Which orbitals give the best lower bound from a few operators: two C–S π bonds of carbon disulfide with its C–S3 bond stretched to 3.20 Å

Carbon disulfide (CS₂, SMILES S=C=S, with its heavy atoms numbered from the left), with its C–S3 bond stretched from 1.55 to 3.20 Å. It lies along z. Bond lengths in Å: S1–C 1.55. We keep 4 electrons in 4 localized RHF/6-31G orbitals, and freeze the other 34. Filled in the mean field: 1 = πx(S1–C), 2 = πy(S1–C). Empty: 3 = πy*(S1–C), 4 = πx*(S1–C).

Let a_p and b_p remove an up and a down electron from orbital p, and E_pq = a_p†a_q + b_p†b_q. Then H = Σ h_pq E_pq + ½ Σ (pq|rs) (E_pq E_rs − δ_qr E_ps) is defined by these rounded integrals, with h_pq = h_qp and (pq|rs) = (qp|rs) = (rs|pq). Any others are set to zero. That can drop small repulsion integrals, apart from their mean field, which we add to h. With that and the rounding, this H is only a model of the active space. Energies are in millihartree.
h11 = −1640, h22 = −1640, h33 = −1311, h44 = −1311, h14 = −62, h23 = −62
(11|11) = 417, (11|22) = 379, (11|33) = 363, (11|44) = 390, (22|22) = 417, (22|33) = 390, (22|44) = 363, (33|33) = 494, (33|44) = 451, (44|44) = 494
(12|12) = 19, (13|13) = 11, (14|14) = 107, (23|23) = 107, (24|24) = 11, (34|34) = 22
(11|14) = 28, (11|23) = 19, (22|14) = 19, (22|23) = 28, (33|14) = −70, (33|23) = −83, (44|14) = −83, (44|23) = −70
(12|13) = 4, (12|24) = 4, (12|34) = 13, (13|24) = 11, (13|34) = −6, (14|23) = 86, (24|34) = −6

E₀ is the lowest energy of this finite-basis H for 4 electrons with total spin 0. ⟨H⟩ is linear in the moments γ_pq = ⟨E_pq⟩ and Γ(pq|rs) = ⟨E_pq E_rs⟩ − δ_qr γ_ps, the spin-free one- and two-electron reduced density matrices (RDMs). As H is real, we can take the state to be real, with γ_pq = γ_qp and Γ(pq|rs) = Γ(rs|pq) = Γ(qp|sr). Minimizing ⟨H⟩ over all values of the moments that meet a chosen set of necessary conditions is a semidefinite program, and gives a lower bound (the variational 2-RDM method, or bootstrap).

Our operators are the excitations E_pq, the triplet excitations M_pq = √6 b_p†a_q, the singlet pairs S_pq = b_q a_p + b_p a_q, the triplet pairs T_pq = √6 a_q a_p, the hole pairs S† and T†, and c_p = √2 a_p and c†. The square roots only clear fractions. Averaging a state over all directions of its spin leaves γ and Γ unchanged, so we always do so, for trial states too. Then γ and Γ determine the averages of our operators' products. Normal ordering gives
⟨E_pq†E_rs⟩ = δ_pr γ_qs + Γ(qp|rs)
⟨S_pq†S_rs⟩ = Γ(pr|qs) + Γ(ps|qr)
For holes, add 2δ_pq w_rs + 2δ_rs w_pq − δ_ps w_rq − δ_rq w_ps to each Γ(pq|rs), where w = δ − γ.

The N-representability conditions that we impose are:
- Sum rules, two for the number of electrons and one for the total spin: Σ γ_pp = 4, Σ_r Γ(pq|rr) = 3γ_pq and Σ_r Γ(pr|rq) = 0.
- Box bounds: 0 ≤ γ_pp ≤ 2, 0 ≤ Γ(pp|qq) ≤ 4, and any other γ is within ±1 and Γ within ±2.
- ⟨A†A⟩ ≥ 0 for each single operator A above.
- The square O†O has ⟨O†O⟩ ≥ 0 for every real combination O of the operators in a chosen basis, so that their moment matrix ⟨A†B⟩ is positive semidefinite. It has a block for each type of operator, and the constant 1 counts as type E. Complete blocks give the P (S, T), Q (S†, T†) and G (E, M) conditions.

This H is small enough to diagonalize, so we do that first. To make a trial state, we take the main kets of the exact lowest state, and optimize and round their amplitudes. This trial state, which we don't normalize, gives an upper bound. In its kets, pq creates the singlet pair a_p†b_q† + a_q†b_p†, and pp creates a_p†b_p†.
ψ = 200|11 22⟩ − 27|11 33⟩ − 27|22 44⟩ − 14|14 23⟩ − 7|11 23⟩ − 7|14 22⟩ − 6|14 33⟩ − 6|23 44⟩ + 5|12 34⟩ + 3|33 44⟩
Its energy is U ≈ −4304.493, and its correlation energy, counted from its first ket, is 56. The orbitals hold 1.93, 1.93, 0.07 and 0.07 electrons. By the gap we mean U minus the lower bound, and by a gain or loss a rise or fall of the lower bound. We also solve with complete blocks beforehand, and use that bound and E₀ to judge our progress and decide when to stop.

We start with these operators in the basis:
Complete blocks: M, T, T†
The bound is then −4444.3.

A complete block is the same condition in any orbitals, but a few operators are not, and nor are the box bounds. We add up to 15 operators in these orbitals, and then start again in atom-centred orbitals that span the same space. To set that budget, we made a first run in each set of orbitals, not shown here. Each could go past 15 operators while its gap was still large, but had to stop once it had 27 or more. They added 15 and 15 respectively. We took the smallest number, but at least 15. At each step we look for single operators or small groups that would rule out the current minimizer, and shortlist them, mainly by cheap estimates that use ψ. We try each candidate by solving again, and keep the one that raises the bound most per operator. Those that we show or work through are picked afterwards: the winner, and a sample that favours large gains and violations. Choices are made before rounding, and ties or very near ties are broken arbitrarily. Gains, losses and computed bounds follow from the rounded gaps, so a very small gain or loss shows as zero. Moments, matrix entries, weights and other diagnostics are each rounded from unrounded values, so they can disagree in the last digits, or show as zero when small. Numbers are computed in floating point unless they are called proved. Proved bounds are rounded outwards, and the windows between them come from the printed numbers, as do percentages. By the minimizer we mean the optimal moments, taken near their analytic centre if they aren't unique.

In tables, O combines the new operators, and perhaps some already in the basis, so that its square has a negative average at the minimizer.

Steps 1 and 2, showing only what we keep:
step | gap | add | O | ⟨O†O⟩ | in ψ | gain
1 | 139.8 | E14, E23, E32, E41 | E14 + E23 + 0.7 E32 + 0.7 E41 | −2.6 | 0.83 | 87.7
2 | 52.1 | E11 | E14 + 0.5 E32 + 0.3 E11 | −0.32 | 0.55 | 30.5

The dual solution is a certificate: it writes ⟨H⟩ as the bound plus nonnegative terms, such as weighted squares. A term's slack is its value in ψ, so the slacks add up to the gap and show where the bound, or ψ, falls short. In a tight certificate, an operator's square can therefore have a large weight only if the operator nearly annihilates ψ. A certificate's split into squares isn't unique, so squares that we quote in different places can come from different splits. If a square averages to −v at the minimizer, forcing it up to zero should raise the bound by about kv²/2, where k is its stiffness. A new operator often gains more than that, since it allows other squares too. One extra solve gives the stiffness of every square: 1/k = gᵀ(∇²Φ)⁻¹g, where g is the gradient of that average with respect to the independent moments, and Φ = −μ Σ log det is the interior-point solver's barrier, summed over the blocks and scalar inequalities, at the central path's point with μ = gap/200.

Step 3. The gap is 21.56. We try 7 candidates, and show 4.
Terms with most slack, taking at most one from each block: the square of E14 + 0.92 E23 + 0.4 E32 + 0.37 E41 + … with weight 85 has 13.
(a) The minimizer has Γ(14|44) = 0.0485 (0.017 in ψ; coefficient −166 in ⟨H⟩, counting every term with this moment), Γ(14|14) = −0.362 (−0.25 in ψ; coefficient 107 in ⟨H⟩), Γ(11|11) = 1.83, Γ(11|14) = −0.092, Γ(11|44) = 0.041, Γ(14|41) = 0.041 and Γ(44|44) = 0.0924. For O = S44 − 0.8 S14 + 0.16 S11,
⟨O†O⟩ = 2Γ(44|44) + 0.64[Γ(11|44) + Γ(14|41)] + 0.0512Γ(11|11) − 3.2Γ(14|44) + 0.64Γ(14|14) − 0.512Γ(11|14) = 0.1848 + 0.0525 + 0.0937 − 0.1552 − 0.2317 + 0.0471 = −0.0088, against 0.018 in ψ.
Adding S11, S14 and S44 would give the enlarged matrix the lowest eigenvalue −0.0054, whose eigenvector's square has stiffness 160, which suggests a gain of less than 0.01. They gain 0.00.
(b) The minimizer has Γ(14|33) = 0.14 (0.03 in ψ; coefficient −140 in ⟨H⟩) and Γ(14|23) = −0.43 (−0.30 in ψ; coefficient 172 in ⟨H⟩). For A = E14, B = E33, C = E32 and D = E41,
⟨A†A⟩ = γ44 + Γ(14|41) = 0.178
⟨A†B⟩ = Γ(14|33) = 0.140, ⟨B†B⟩ = γ33 + Γ(33|33) = 0.26
⟨A†C⟩ = Γ(14|23) = −0.43, ⟨B†C⟩ = γ23 + Γ(23|33) = −0.01, ⟨C†C⟩ = γ22 + Γ(23|32) = 1.89
⟨A†D⟩ = Γ(14|14) = −0.36, ⟨B†D⟩ = Γ(14|33) = 0.14, ⟨C†D⟩ = Γ(14|32) = 0.16, ⟨D†D⟩ = γ11 + Γ(14|41) = 1.90
So O = A − 0.5B + 0.2C + 0.2D has ⟨O†O⟩ = −0.075, against 0.027 in ψ.
Adding E33 would give eigenvalue −0.10 and stiffness 1300, so we expect 6.5. It gains 12.00.
Gains from other candidates: E44 → 9.77; S22, S23 and S33 → 0.00.
We keep E33, which counts the electrons in πy*(S1–C).

Step 4. The gap is 9.56. We try 15 candidates, and show 9.
Slack in each block or other part of the certificate, leaving out any that rounds to zero: single operators 0.2, E 4.6, M 4.4, T 0.2, T† 0.2.
(a) The minimizer has Γ(23|44) = 0.08 (0.03 in ψ; coefficient −140 in ⟨H⟩) and Γ(23|23) = −0.33 (−0.25 in ψ; coefficient 107 in ⟨H⟩). For A = E23, B = E44, C = E32 and D = E41,
⟨A†A⟩ = γ33 + Γ(23|32) = 0.105
⟨A†B⟩ = Γ(23|44) = 0.083, ⟨B†B⟩ = γ44 + Γ(44|44) = 0.18
⟨A†C⟩ = Γ(23|23) = −0.328, ⟨B†C⟩ = Γ(23|44) = 0.08, ⟨C†C⟩ = γ22 + Γ(23|32) = 1.93
⟨A†D⟩ = Γ(14|23) = −0.30, ⟨B†D⟩ = γ14 + Γ(14|44) = −0.03, ⟨C†D⟩ = Γ(14|32) = 0.11, ⟨D†D⟩ = γ11 + Γ(14|41) = 1.93
So O = A − 0.4B + 0.2C + 0.1D has ⟨O†O⟩ = −0.033, against 0.023 in ψ.
Adding E44 would give eigenvalue −0.036 and stiffness 3500, so we expect 2.3. It gains 4.28.
(b) The minimizer has Γ(23|23) = −0.33 (−0.25 in ψ; coefficient 107 in ⟨H⟩) and γ23 = −0.006 (−0.030 in ψ; coefficient −124 in ⟨H⟩). For A = S22†, B = S23† and C = S33†,
⟨A†A⟩ = 4 − 4γ22 + 2Γ(22|22) = 0.109
⟨A†B⟩ = −2γ23 + 2Γ(22|23) = −0.036, ⟨B†B⟩ = 2 − γ22 − γ33 + Γ(22|33) + Γ(23|32) = 0.04
⟨A†C⟩ = 2Γ(23|23) = −0.656, ⟨B†C⟩ = −2γ23 + 2Γ(23|33) = 0.03, ⟨C†C⟩ = 4 − 4γ33 + 2Γ(33|33) = 3.80
So O = A + 0.5B + 0.2C has ⟨O†O⟩ = −0.021, against 0.026 in ψ.
Adding S22†, S23† and S33† would give eigenvalue −0.020 and stiffness 340, so we expect 0.07. They gain 0.10.
Gains from other candidates: E12, E13 and E24 → 1.29; E12, E13 and E31 → 1.06; E13 and E24 → 0.38; E22 → 1.48; S14, S23 and S44 → 0.00; S22† and S33† → 0.00; S22†, S33† and S44† → 0.01.
We keep E44, which counts the electrons in πx*(S1–C).

Step 5. The gap is 5.28. We try 19 candidates, and show 8.
Slack by part: single operators 0.4, E 1.9, M 2.6, T 0.2, T† 0.2.
Terms with most slack: the square of E14 + E23 − 0.41 E33 − 0.33 E44 + … with weight 121 has 1.8; the square of M13 + 0.9 M24 + 0.26 M34 − 0.24 M12 + … with weight 18 has 1.0.
(a) The minimizer has Γ(23|23) = −0.304 (−0.25 in ψ; coefficient 107 in ⟨H⟩), Γ(13|13) = −0.12 (0.00 in ψ; coefficient 11 in ⟨H⟩), Γ(11|11) = 1.91, Γ(12|12) = 0.01, Γ(22|22) = 1.90 and Γ(33|33) = 0.037. For O = S33 + 0.2 S22 + 0.06 S11,
⟨O†O⟩ = 2Γ(33|33) + 0.08Γ(22|22) + 0.0072Γ(11|11) + 0.8Γ(23|23) + 0.24Γ(13|13) + 0.048Γ(12|12) = 0.074 + 0.152 + 0.014 − 0.243 − 0.029 + 0.000 = −0.032, against 0.040 in ψ.
Adding S11, S22 and S33 would give eigenvalue −0.037 and stiffness 120, so we expect 0.08. They gain 0.06. The new minimizer satisfies this square mainly by moving Γ(33|33) from 0.037 to 0.055.
(b) The minimizer has γ44 = 0.0818 (0.069 in ψ), Γ(11|44) = 0.0226 (0.031 in ψ), γ11 = 1.9182, Γ(11|11) = 1.905 and Γ(44|44) = 0.036. For O = E44 + 0.85 E11 − 1.7,
⟨O†O⟩ = [γ44 + Γ(44|44)] + 0.7225[γ11 + Γ(11|11)] + 2.89 + 1.7Γ(11|44) − 3.4γ44 − 2.89γ11 = 0.1178 + 2.7623 + 2.8900 + 0.0384 − 0.2781 − 5.5436 = −0.0132, against 0.0024 in ψ.
Adding the constant would give eigenvalue −0.0055 and stiffness 2800, so we expect 0.04. It gains 0.08.
(c) The minimizer has Γ(13|42) = −0.024 (0.000 in ψ; coefficient 22 in ⟨H⟩), Γ(13|31) = −0.082 (−0.061 in ψ; coefficient 11 in ⟨H⟩), Γ(24|42) = −0.080 (−0.061 in ψ; coefficient 11 in ⟨H⟩) and γ33 = 0.082. For O = E13 + E24,
⟨O†O⟩ = [γ33 + Γ(13|31)] + [γ44 + Γ(24|42)] + 2Γ(13|42) = 0.000 + 0.002 − 0.048 = −0.046, against 0.015 in ψ.
Adding E13 and E24 would give eigenvalue −0.023 and stiffness 3700, so we expect 1.0. They gain 0.74, though neither helps alone.
Gains from other candidates: E13, E24 and E43 → 0.88; E22 → 0.08; S14 and S23 → 0.00; S11†, S14† and S23† → 0.04; S12† and S34† → 0.01.
We keep E13 and E24. Since E13 takes an electron from the nearly empty πy*(S1–C), it nearly annihilates ψ, and its square averages to only 0.0075 there. The new certificate has E13 in the square of E24 + 0.99 E13, with weight 23.

Steps 6 to 9, showing only what we keep:
step | gap | add | O | ⟨O†O⟩ | in ψ | gain
6 | 4.54 | 1 | E44 + 0.85 E11 − 1.7 | −0.033 | 0.0024 | 0.16
7 | 4.38 | E12, E43 | E12 + E43 | −0.042 | 0.0008 | 0.94
8 | 3.44 | E21, E34 | E21 + E34 + E43 + 0.9 E12 | −0.058 | 0.0022 | 0.49
9 | 2.949 | E31 | E24 + 0.7 E13 − 0.2 E21 − 0.04 E31 | −0.0013 | 0.0045 | 0.043

With 15 operators added, the bound is −4307.399 and the gap is 2.906.

The sum-of-squares certificate for the conditions that we chose, rounded to rational numbers and verified in exact arithmetic, proves E₀ ≥ −4307.399. These are some of its main squares:
weight | operator | slack
160 | E23 + 0.53 E14 − 0.33 E44 − 0.29 E33 + … | 1.28
115 | E14 − 0.31 E44 − 0.28 E33 + 0.42 + … | 0.46
60 | E44 + 0.99 E11 − 1.99 + … | 0.0002
The sum E11 + E44 counts the electrons in πx(S1–C) and πx*(S1–C) together, and that number fluctuates much less than its parts: its variance is 0 in ψ, against 0.10 for E44 alone.

With the trial state, we have proved −4307.399 ≤ E₀ ≤ −4304.492, a window of 2.907, or 5.2% of ψ's correlation energy. Our earlier diagonalization gave E₀ ≈ −4304.812, so the lower bound is off by 2.587 and the upper by 0.320.

Now take atom-centred orbitals. In terms of the first set of orbitals χ, they are:
1 = px(S1) ≈ 0.85χ1 + 0.52χ4
2 = px(C) ≈ 0.52χ1 − 0.85χ4
3 = py(S1) ≈ 0.85χ2 + 0.52χ3
4 = py(C) ≈ 0.52χ2 − 0.85χ3
The integrals are rounded afresh, so E₀ may change a little:
h11 = −1605, h22 = −1346, h33 = −1605, h44 = −1346, h12 = −119, h34 = −119
(11|11) = 493, (11|22) = 286, (11|33) = 437, (11|44) = 279, (22|22) = 625, (22|33) = 279, (22|44) = 560, (33|33) = 493, (33|44) = 286, (44|44) = 625
(12|12) = 4, (13|13) = 28, (24|24) = 33, (34|34) = 4
(11|12) = −2, (11|34) = −2, (22|12) = −8, (22|34) = −7, (33|12) = −2, (33|34) = −2, (44|12) = −7, (44|34) = −8
(12|34) = 2, (13|24) = 3

As before, we first diagonalize H, solve with complete blocks, and make a trial state:
ψ = 50|11 34⟩ + 50|12 33⟩ + 44|11 33⟩ + 32|12 34⟩ + 24|11 44⟩ + 24|22 33⟩ + 9|12 44⟩ + 9|22 34⟩ + 3|13 24⟩ − 2|11 22⟩ + 2|22 44⟩ − 2|33 44⟩
Its energy is U ≈ −4304.364, and its correlation energy, counted from the determinant of its most occupied natural orbitals, is 58. The orbitals hold 1.39, 0.61, 1.39 and 0.61 electrons.

With the same starting basis, the bound is −4443.7.

Steps 1 to 4, showing only what we keep:
step | gap | add | O | ⟨O†O⟩ | in ψ | gain
1 | 139.3 | E11, E34, E44 | E44 − 0.9 E11 + 0.4 E34 | −1.1 | 0.29 | 73.5
2 | 65.8 | E12, E22, E33 | E22 − E33 + 0.6 E12 | −0.64 | 0.25 | 45.7
3 | 20.12 | E21 | E11 − 0.8 E22 − 0.8 E44 − 0.7 E12 + 0.5 E21 | −0.11 | 0.10 | 10.63
4 | 9.49 | E43 | E33 − 0.9 E34 − 0.8 E44 − 0.7 E22 + 0.4 E43 | −0.046 | 0.023 | 4.29

Step 5. The gap is 5.20. We try 12 candidates, and show 6.
Slack by part: single operators 0.2, E 2.1, M 2.7, T 0.1, T† 0.1.
Terms with most slack: the square of E22 + E44 − 0.62 E11 − 0.62 E33 + … with weight 81 has 1.9; the square of M14 + M32 + 0.29 M24 + 0.29 M42 + … with weight 15 has 0.8.
The off-diagonal moments that lower the minimizer's energy most, relative to ψ, are Γ(24|42) = −0.22 (−0.16 in ψ; coefficient 33 in ⟨H⟩), Γ(24|24) = −0.06 (−0.01 in ψ; coefficient 33 in ⟨H⟩) and Γ(13|13) = −0.06 (−0.01 in ψ; coefficient 28 in ⟨H⟩).
add | lowest eigenvector of the enlarged matrix | eigenvalue −v | eigenvector's square in ψ | k | kv²/2 | gain
E13, E14, E31, E32 | 0.5 E14 + 0.5 E32 − 0.5 E13 − 0.5 E31 | −0.044 | 0.027 | 990 | 1.0 | 0.75
E14, E24 | 0.8 E14 + 0.6 E24 | −0.013 | 0.016 | 2600 | 0.22 | 0.09
E24, E32, E42 | 0.8 E32 + 0.6 E42 + 0.2 E24 | −0.023 | 0.023 | 1700 | 0.45 | 0.30
S12, S22, S34, S44 | 0.7 S22 + 0.7 S44 − 0.2 S12 − 0.2 S34 | −0.048 | 0.017 | 320 | 0.37 | 0.27
S22, S34, S44 | 0.8 S44 + 0.5 S22 − 0.3 S34 | −0.031 | 0.035 | 440 | 0.21 | 0.21
S11†, S12†, S33†, S34† | 0.7 S11† + 0.7 S33† + 0.2 S12† + 0.2 S34† | −0.040 | 0.018 | 260 | 0.21 | 0.16
We keep E13, E14, E31 and E32. The operator E13 − 1.6 E14 takes an electron from the antibonding combination of py(S1) and py(C), φ3 − 1.6φ4 (where φ_p is orbital p), which holds only 0.07 electrons. So its square averages to only 0.036 in ψ, against 0.45 for E13 alone. The new certificate has E13 in the square of E14 + E32 − 0.78 E13 − 0.78 E31, with weight 12, and its cross terms with E13 supply 15 of the coefficient 28 of Γ(13|13) in ⟨H⟩.

Step 6. The gap is 4.45. We try 9 candidates.
add | eigenvector | −v | in ψ | k | kv²/2 | gain
E23 | 0.6 E13 − 0.5 E14 − 0.4 E32 + 0.2 E23 + … | −0.011 | 0.0080 | 10000 | 0.61 | 0.56
E24 | 0.7 E13 + 0.7 E24 − 0.2 E32 + 0.1 E31 + … | −0.014 | 0.0022 | 3100 | 0.30 | 0.29
E24, E42 | 0.5 E24 + 0.5 E42 + 0.5 E13 + 0.5 E31 + … | −0.026 | 0.0019 | 1200 | 0.41 | 0.48
E41 | 0.6 E31 − 0.5 E32 − 0.4 E14 + 0.2 E41 + … | −0.011 | 0.0080 | 10000 | 0.61 | 0.56
E42 | 0.7 E31 + 0.7 E42 − 0.2 E14 + 0.1 E13 + … | −0.014 | 0.0022 | 3100 | 0.30 | 0.29
S12, S22, S44 | 0.9 S22 + 0.4 S44 − 0.3 S12 | −0.017 | 0.023 | 520 | 0.08 | 0.09
S22, S34, S44 | 0.9 S44 + 0.4 S22 − 0.3 S34 | −0.017 | 0.023 | 520 | 0.08 | 0.09
S11†, S12†, S33† | 0.9 S11† + 0.4 S33† + 0.3 S12† | −0.024 | 0.027 | 430 | 0.12 | 0.15
S11†, S33†, S34† | 0.9 S33† + 0.4 S11† + 0.3 S34† | −0.024 | 0.027 | 430 | 0.12 | 0.15
We keep E23, which moves an electron from py(S1) to px(C). The operator E23 + 1.6 E13 puts an electron into the bonding combination of px(C) and px(S1), φ2 + 1.6φ1, which already holds 1.93 electrons. So its square averages to only 0.23 in ψ, against 1.0 for E23 alone. The new certificate has E23 in the square of E13 − 0.87 E14 − 0.75 E32 + 0.29 E23 + …, with weight 26.

Step 7. The gap is 3.89. We try 4 candidates.
Slack by part: single operators 0.10, E 2.46, M 1.06, T 0.13, T† 0.14.
Off the diagonal, the energy is lowered most by Γ(24|42) = −0.189 (−0.159 in ψ; coefficient 33 in ⟨H⟩), Γ(24|24) = −0.039 (−0.011 in ψ; coefficient 33 in ⟨H⟩), Γ(13|13) = −0.042 (−0.011 in ψ; coefficient 28 in ⟨H⟩) and Γ(22|34) = 0.489 (0.474 in ψ; coefficient −14 in ⟨H⟩).
add | eigenvector | −v | in ψ | k | kv²/2 | gain
E24 | 0.7 E24 + 0.6 E13 − 0.1 E32 + 0.1 E31 + … | −0.015 | 0.0016 | 3200 | 0.36 | 0.47
E24, E42 | 0.5 E24 + 0.5 E31 + 0.5 E42 + 0.5 E13 + … | −0.028 | 0.0019 | 1200 | 0.47 | 0.81
E41 | 0.6 E31 − 0.5 E32 + 0.4 E13 + 0.2 E41 + … | −0.010 | 0.0044 | 8500 | 0.43 | 0.48
E42 | 0.7 E31 + 0.6 E42 + 0.2 E13 − 0.2 E14 + … | −0.016 | 0.0022 | 3100 | 0.40 | 0.52
We keep E42, which moves an electron from px(C) to py(C). To see why E42 and E31 go together, note that E42|12 33⟩ = −E31|11 34⟩. These kets have amplitudes 50 and 50 in ψ, so they cancel in E42 + E31. Its square averages to 0.0019 in ψ, against 0.45 for E42 alone. The new certificate has E42 in the square of E31 + 0.67 E42 − 0.53 E32 + 0.27 E13 + …, with weight 35.

Step 8. The gap is 3.37. We try 2 candidates.
(a) The minimizer has Γ(13|32) = −0.574 (−0.584 in ψ; coefficient 0 in ⟨H⟩) and γ11 = 1.377 (1.394 in ψ). For A = E32, B = E31, C = E41 and D = E13,
⟨A†A⟩ = γ22 + Γ(23|32) = 0.1658
⟨A†B⟩ = γ12 + Γ(13|32) = 0.2647, ⟨B†B⟩ = γ11 + Γ(13|31) = 0.453
⟨A†C⟩ = Γ(14|32) = −0.282, ⟨B†C⟩ = Γ(13|41) = −0.582, ⟨C†C⟩ = γ11 + Γ(14|41) = 0.92
⟨A†D⟩ = Γ(13|23) = 0.029, ⟨B†D⟩ = Γ(13|13) = −0.039, ⟨C†D⟩ = Γ(13|14) = 0.01, ⟨D†D⟩ = γ33 + Γ(13|31) = 0.46
So O = A − 0.9B − 0.3C − 0.1D has ⟨O†O⟩ = −0.014, against 0.0062 in ψ.
Adding E41 would give eigenvalue −0.010 and stiffness 7400, so we expect 0.37. It gains 0.41.
(b) The minimizer has Γ(14|42) = −0.265 (−0.258 in ψ; coefficient 0 in ⟨H⟩) and Γ(14|41) = −0.453 (−0.443 in ψ; coefficient 0 in ⟨H⟩). For A = E14, B = E24 and C = E23,
⟨A†A⟩ = γ44 + Γ(14|41) = 0.1658
⟨A†B⟩ = Γ(14|42) = −0.2647, ⟨B†B⟩ = γ44 + Γ(24|42) = 0.4532
⟨A†C⟩ = Γ(14|32) = −0.282, ⟨B†C⟩ = γ34 + Γ(23|42) = 0.582, ⟨C†C⟩ = γ33 + Γ(23|32) = 0.92
So O = A + B − 0.3C has ⟨O†O⟩ = −0.0076, against 0.0032 in ψ.
Adding E24 would give eigenvalue −0.0082 and stiffness 6600, so we expect 0.22. It gains 0.29.
We keep E41, which moves an electron from px(S1) to py(C). The operator E41 + 1.6 E31 puts an electron into the bonding combination of py(C) and py(S1), φ4 + 1.6φ3, which already holds 1.93 electrons. So its square averages to only 0.23 in ψ, against 1.0 for E41 alone. The new certificate has E41 in the square of E31 + 0.98 E13 − 0.98 E14 + 0.23 E41 + …, with weight 23.

With 15 operators added, the bound is −4307.322 and the gap is 2.958.

The sum-of-squares certificate for the conditions that we chose, rounded to rational numbers and verified in exact arithmetic, proves E₀ ≥ −4307.323. These are some of its main squares:
weight | operator | slack
93 | E44 + 0.85 E22 − 0.61 E11 + 0.52 E34 + … | 1.59
42 | E31 − 0.54 E14 + 0.5 E13 − 0.5 E32 + … | 0.14
37 | M12 + 0.6 M22 + 0.37 M33 + 0.29 M44 + … | 0.10
Note that E44|11 34⟩ = 0.5 E11|11 34⟩. So this ket of ψ is annihilated by E44 − 0.5 E11. Its square averages to 0.31 in ψ, against 0.69 for E44 alone.

With the trial state, we have proved −4307.323 ≤ E₀ ≤ −4304.364, a window of 2.959, or 5.1% of ψ's correlation energy. Our earlier diagonalization gave E₀ ≈ −4304.418, so the lower bound is off by 2.905 and the upper by 0.054.

Each set of orbitals has its own trial state, and complete blocks would leave them gaps of 2.198 and 1.979. So to compare them, we give how far each gap is above that:
operators added, at most | localized orbitals | atom-centred orbitals
0 | 137.6 | 137.3
3 | 137.6 | 63.8
6 | 7.36 | 18.14
9 | 2.34 | 3.22
12 | 1.24 | 2.47
15 | 0.708 | 0.979